Glauber dynamics of the Widom–Rowlinson mixture on the diamond lattice

Every site of the diamond lattice (each site has 4 neighbours) has a particle A or B, or none (0). A configuration's weight has a factor 0 per bond that joins A to B and 1/2 per particle. At rate 1 each site is redrawn given the rest. Bound the generator's least nonzero decay rate Δ, for all large periodic systems whose sides are multiples of 6 cells.

All bounds and ranges are rounded outwards (lower limits down, upper ones up).

Dobrushin's bound. A one-site difference between two coupled copies heals at rate 1. It spreads to a neighbour no faster than its influence, the total variation by which it changes that neighbour's law. So Δ ≥ 1 − Σ influence. Throughout, outside neighbours are treated as independent, even if shared or adjacent, which only adds cases. A site's law, as one neighbour (the partner) changes, with one row for each value of its odds, up to symmetry:
other neighbours | odds A:0:B without the partner | odds if the partner is A, 0, B | influence
AAB | 0:1:0 | 0:1:0, 0:1:0, 0:1:0 | 0
000 | 1:2:1 | 1:2:0, 1:2:1, 0:2:1 | 1/3
AAA | 1:2:0 | 1:2:0, 1:2:0, 0:1:0 | 1/3
Here 1 − (4·1/3) is −1/3, so it fails.

Pairs. Minus the generator is a sum H of projectors hₓ = 1 − (conditional average over site x), which commute unless adjacent, so H² ≥ H + Σ{h,h′} over bonds. Also {h,h′} ≥ −c(h + h′), with c the two sites' maximal correlation given the rest. The largest distinct values:
their odds without each other | joint weights | c²
1:2:0, 0:2:1 | [[0,1,0], [0,2,1], [0,0,0]] | 1²/(1·3·3·1) = 1/9
So the largest c equals the largest influence, and this gains nothing on Dobrushin.

Clusters. A semidefinite program shares the products in H² among the bonds and the connected sets of k sites, so that each set's Σb{h,h′} + Σah is ≥ 0 for every boundary. Then Δ ≥ 1 − Σa, summed over the sets that contain a site.
k | shapes | boundary cases | Δ ≥ (each a constant) | Δ ≥ (each a depends on the neighbours) | unknowns in the latter | seconds
2 | 1 | 9 | fails (≈ −0.33) | fails (≈ −0.33) | 7 | 0.03
3 | 1 | 48 | fails (≈ −0.15) | fails (≈ −0.073) | 27 | 0.08

Upper bound. Δ ≤ ⟨H²⟩/⟨H⟩ for any test function. Take Σεₓuₓ, with u = 1, 0, 1 on A, 0, B and ε alternating in sign. With dₓ = hₓuₓ, the ratio is 1 + 2Σ_bonds Re(ε*ε′)⟨dd′⟩/Σ_sites |ε|²⟨d²⟩. Each average lies between its extremes over all boundary conditions of a surrounding patch:
patch | ⟨d²⟩ | ⟨dd′⟩ | Δ ≤
8 sites (0.02 s) | 0.152 to 0.244 | 0.0176 to 0.0418 | 0.712
10 sites (0.04 s) | 0.152 to 0.237 | 0.0176 to 0.0418 | 0.703
12 sites (0.2 s) | 0.152 to 0.233 | 0.0176 to 0.0391 | 0.698
Per cell, the last is 1 + (−8·0.0176)/(2·0.233). So Δ ≤ 0.698, and none of these lower bounds is positive.